Second-order bounds on the dipole moment μ_z of methylphosphine

Methylphosphine, CH₅P, has the SMILES CP, whose order numbers its heavy atoms. The conformer taken has these (x, y, z) in Å and their images under x → −x: C1 (0, 0.29, −0.66), P2 (0, 0.22, 1.18), H on C1 (−0.88, 0.84, −1.00), H on C1 (0, −0.69, −1.14), H on P2 (−1.04, −0.75, 1.31). Ĥ is the Coulomb Hamiltonian of 8 electrons (18 more are frozen) in 8 orbitals: 8a′² 3a″² 9a′² 10a′² of Hartree–Fock (RHF) in cc-pVDZ, and the span of their 4 most occupied MP2 natural virtuals. Its rounded integrals define a finite-basis problem, not the continuum one. Energies are in Eh, with totals counted from E(RHF) = −381.509 Eh. The Fock levels are 8a′ −0.575 (50% on C1), 3a″ −0.488 (61% on H), 9a′ −0.481 (43% on C1), 10a′ −0.362 (82% on P2), 4a″ 0.322 (61% on P2), 11a′ 0.341 (59% on P2), 12a′ 0.550 and 13a′ 0.675. Percentages are uncertified weights of orbitals on atoms (all H together) and, below, of vectors in excitations i → a of the RHF determinant (only the largest are listed).

ψ is the lowest of 924 ¹A′ states (in Cs), and A is the dipole moment μ_z, Σqz over all charges q, about the centre of nuclear charge (in D). Operators are projected on these states. Enclose ⟨A⟩ in ψ with a width quadratic in the error of the trial states φ: configuration interaction truncated by excitation rank. A sharp floor under the second level may be used. Bounds are rounded outwards. Widths are taken from the printed bounds; other table entries, intermediate steps and diagnostics use unrounded values.

As exceptions, shares of the width and ratios quoted in the text come from the printed numbers. The bound s on the sine of φ's angle to ψ is rounded up.

The one-electron matrix of A has the rounded eigenvalues −5.58, −3.72, −3.14, −1.44, 0.06, 3.05, 5.63, 7.96, and the frozen electrons add −5.66. Filling the unrounded ones from either end with 4 pairs gives A₋ = −33.5 ≤ A ≤ A₊ = 27.8. The second ¹A′ level (93% 10a′ → 11a′), rounded down, is β = 0.395. A verified Cholesky factorization of Ĥ − β plus a rank-one term proves that only ψ lies below it (this step needs the whole matrix, and is not timed below). Let E and a be the means in φ, r = (Ĥ − E)φ, σ = ‖r‖ and f = (A − a)φ. By Temple and Eckart, the sine of φ's angle to ψ is at most s = σ/√(σ² + (β − E)²).

For x ⊥ φ, subtracting [Ĥ, |x⟩⟨φ| − |φ⟩⟨x|] from A leaves ⟨A⟩ unchanged since ψ is an eigenstate (the hypervirial theorem). In φ, the mean becomes a′ = a − 2⟨r, x⟩ and the spread ρ = ‖f − Kx‖, where K is Ĥ − E projected off φ. Splitting ψ along and across φ then puts ⟨A⟩ between a′ ∓ 2sρ + s²(A∓ − a′ ∓ 2σ‖x‖), and solving Kx ≈ f removes the term linear in s.

CISDT has E = −0.0430 and σ = 0.04840, so s = 0.04840/√(0.04840² + 0.4380²) ≈ 0.110. It has a = −1.084, ‖f‖ = 5.464 and ⟨r, f⟩ = −4.54×10⁻⁵. On f, K has mean 0.64409 and root mean square 0.66084, so the best multiple is x = (0.64409/0.66084²) f = 1.47 f, with ρ = 5.464×√(1 − (0.64409/0.66084)²) ≈ 1.22. With x minimizing ρ among m vectors f, Kf, …:
m | ms | ρ | ‖x‖ | a′ | 2sρ | lower | upper
0 | – | 5.46 | 0 | −1.084 | 1.20 | −2.7 | 0.5
1 | 4 | 1.22 | 8.06 | −1.083 | 0.268 | −1.8 | −0.4
2 | 10 | 0.814 | 8.48 | −1.087 | 0.179 | −1.7 | −0.5
4 | 19 | 0.232 | 9.03 | −1.085 | 0.0510 | −1.54 | −0.67
8 | 29 | 0.0233 | 9.12 | −1.085 | 0.00511 | −1.50 | −0.72
16 | 42 | 0.000111 | 9.12 | −1.085 | 2.45×10⁻⁵ | −1.49 | −0.72

At m = 4 the bounds are −1.085 − 0.0510 − 0.0121×(32.42 + 0.87) and −1.085 + 0.0510 + 0.0121×(28.88 + 0.87). The two terms in ρ are then 12% of the width, against 75% at m = 0. The last x is 45% 10a′ → 11a′, 25% 9a′ → 11a′ and 7.9% 10a′ → 12a′, and its largest contributions to a′ − a are −0.00092 (9a′² 10a′² → 4a″² 11a′²), −0.00043 (8a′² 9a′² → 11a′² 13a′²) and −0.00036 (3a″² 9a′² → 4a″² 11a′²).

Diagonalization gives −1.085942, from which these errors are counted. Each row uses the first m within 15% of its best width, and the last column divides its width by 0.0651, the distance from RHF's −1.0208 to the uncertified true −1.0859 (A₋ or A₊ marks a bound no better than that):
φ | dimension | σ | s | error of a | of the last a′ | width at m = 0 | m used | lower | upper | relative width
RHF | 1 | 0.246 | 0.529 | 0.065 | 0.015 | 31 | 2 | −13 | 10 | 350
CISD | 87 | 0.0524 | 0.119 | −0.00039 | 0.00077 | 3.6 | 4 | −1.7 | −0.6 | 17
CISDT | 299 | 0.0484 | 0.110 | 0.0024 | 0.00064 | 3.2 | 4 | −1.54 | −0.67 | 13
CISDTQ | 625 | 0.00561 | 0.0128 | 3.9×10⁻⁵ | 7.3×10⁻⁶ | 0.30 | 8 | −1.092 | −1.080 | 0.18
CISDTQ5 | 837 | 0.00438 | 0.00998 | 2.1×10⁻⁵ | 3.9×10⁻⁶ | 0.23 | 8 | −1.0896 | −1.0827 | 0.11
CISDTQ56 | 913 | 0.000287 | 0.000655 | −1.2×10⁻⁷ | 1.9×10⁻⁸ | 0.016 | 16 | −1.085957 | −1.085929 | 0.00043

From CISD to CISDTQ56, s falls 180-fold, the plain width 220-fold and the corrected one 39000-fold. The RHF value, −1.02083004, is first excluded by CISDTQ, and CISDTQ56 proves that correlation in this space lowers ⟨A⟩ by 0.065098 to 0.065127 D. ⟨A⟩ is negative, as CISD is the first to prove. Of the uncertified shift, −0.0651, changes of occupation (chiefly 8a′ −0.015, 9a′ −0.016, 10a′ −0.030, 4a″ +0.022 and 11a′ +0.023) supply −0.0484. The other −0.0167 is off-diagonal, A_pq times the density matrix, with its largest terms from 9a′–11a′ (2×2.22×(−0.0197) ≈ −0.087), 10a′–12a′ (2×1.45×0.00979 ≈ 0.028) and 10a′–11a′ (2×2.32×0.00577 ≈ 0.027).

Changing C1–P2 from 1.84 Å (moving its two sides rigidly), with new orbitals, CISDTQ56 gives:
C1–P2 | RHF | range | s | m | ρ | a′ | lower | upper
1.60 Å | −1.453 | [−31, 23.1] | 0.00060 | 16 | 5.5×10⁻⁵ | −1.482682 | −1.482694 | −1.482673
2.20 Å | −0.719 | [−36.7, 36] | 0.0011 | 16 | 0.00016 | −0.737229 | −0.737267 | −0.737191

So ⟨A⟩ rises at each step from 1.60 Å to 2.20 Å.